A strict-correlation bound on the ground state of two electrons hopping on 11 sites of a square lattice

A finite lattice model has two spin-polarized electrons, at most one per site. The sites are A (1,0), B (2,0), C (0,1), D (1,1), E (2,1), F (0,2), G (1,2), H (2,2), J (0,3), K (2,3), L (0,4):

    A B
  C D E
  F G H
  J   K
  L

The Coulomb pair energy 36/r is rounded to w = 36, 25, 18, 16, 13, 12, 11, 10, 9, 8 at squared distances r² = 1, 2, 4, 5, 8, 9, 10, 13, 17, 20. A trap 2r² around G gives the rounded site energies v = A 8, B 10, C 4, D 2, E 4, F 2, G 0, H 2, J 4, K 4, L 10. With n_i counting the particles on site i, the Hamiltonian is Ĥ = T + Σ v_i n_i + W, where W is the total repulsion and T hops with amplitude −t = −3 along the bonds AB, AD, BE, CD, CF, DE, DG, EH, FG, FJ, GH, HK, JL. E₀ is its lowest eigenvalue.

Bounds are rounded outwards (lower ones down, upper ones up). Gaps come from the printed numbers.

The pair energies are
   B  C  D  E  F  G  H  J  K  L
A 36 25 36 25 16 18 16 11 11  9
B    16 25 36 13 16 18 10 12  8
C       36 18 36 25 16 18 13 12
D          36 25 36 25 16 16 11
E             16 25 36 13 18 10
F                36 18 36 16 18
G                   36 25 25 16
H                      16 36 13
J                         18 36
K                            16

Upper bounds. Without hopping, a best configuration (list of occupied sites) is CK, with repulsion 13 and site energy 8, so E₀ ≤ 21. A trial vector from diagonalizing 55 states gives E₀ ≤ 11.11, with ⟨n⟩ = A 0.06, B 0.08, C 0.08, D 0.17, E 0.35, F 0.31, G 0.05, H 0.24, J 0.47, K 0.06, L 0.12 (rounding makes them total 1.99). Gaps are relative to the 9.89 that hopping gains.

Lower bounds. For any potential u, Ĥ = (T + Σ (v_i + u_i) n_i) + (W − Σ u_i n_i). The first part describes free fermions, and is at least the sum of its lowest filled levels, which are rounded down here. The second is classical, and is at least its minimum over the 55 configurations.
1. Take u = 0. The filled levels sum to −5.99 − 1.56 = −7.55. The classical minimum is 8, at BL. So E₀ ≥ 0.45 (gap 108%).
2. Take u = −v, which leaves bare hopping. The filled levels sum to −8.25 − 5.13 = −13.38. The classical minimum is 13 + 8 = 21, at CK (tied with EJ). So E₀ ≥ 7.62 (gap 35%).
3. Take the mean field of the trial occupations, Σ_{j≠i} w_ij ⟨n_j⟩, rounded and shifted: u = (4, 4, 10, 13, 3, 9, 22, 7, 0, 5, 3). The filled levels sum to 1.96 + 2.75 = 4.71. The classical minimum is 16 − 26 = −10, at BG. So E₀ ≥ −5.29 (gap 166%).
4. Maximize over u, which is Kohn–Sham theory with the strictly correlated functional, and round: u = (3, 1, 6, 8, 5, 8, 12, 7, 5, 4, 0). The filled levels sum to 1.76 + 4.51 = 6.27. The classical minimum is 18 − 15 = 3, at AG (tied with 9 others). So E₀ ≥ 9.27 (gap 19%).

Before u is rounded, mixtures of the free ground states and of the classical minima share one density, A 0.05, B 0.07, C 0.16, D 0.22, E 0.29, F 0.33, G 0.12, H 0.26, J 0.30, K 0.11, L 0.09 (uncertified). The determinant of the filled levels is itself a trial state, with energy at most 12.8. The gap of 1.84 has two sources: the trial vector lies 0.73 above step 4's sum of levels and 1.11 above its classical minimum. Eight of the vector's likeliest configurations are
configuration | repulsion W | Σu | W − Σu above its minimum | probability
EJ | 13 | 10 | 0 | 0.168
EF | 16 | 13 | 0 | 0.120
DJ | 16 | 13 | 0 | 0.102
FH | 18 | 15 | 0 | 0.094
HJ | 16 | 12 | 1 | 0.090
BJ | 10 | 6 | 1 | 0.038
DL | 11 | 8 | 0 | 0.036
EL | 10 | 5 | 2 | 0.036

Changing the hopping, with u optimized anew and each gap relative to that hopping's gain:
t | E₀ ≥, with u = 0 | E₀ ≥, best u | E₀ ≤ | gap
1 | 8.0 | 17.75 | 18.67 | 39%
2 | 4.4 | 13.58 | 15.05 | 25%
3 | 0.4 | 9.27 | 11.11 | 19%
8 | −20.9 | −12.74 | −9.95 | 9.0%
20 | −73.9 | −66.07 | −62.59 | 4.2%
80 | −341.0 | −333.41 | −329.40 | 1.1%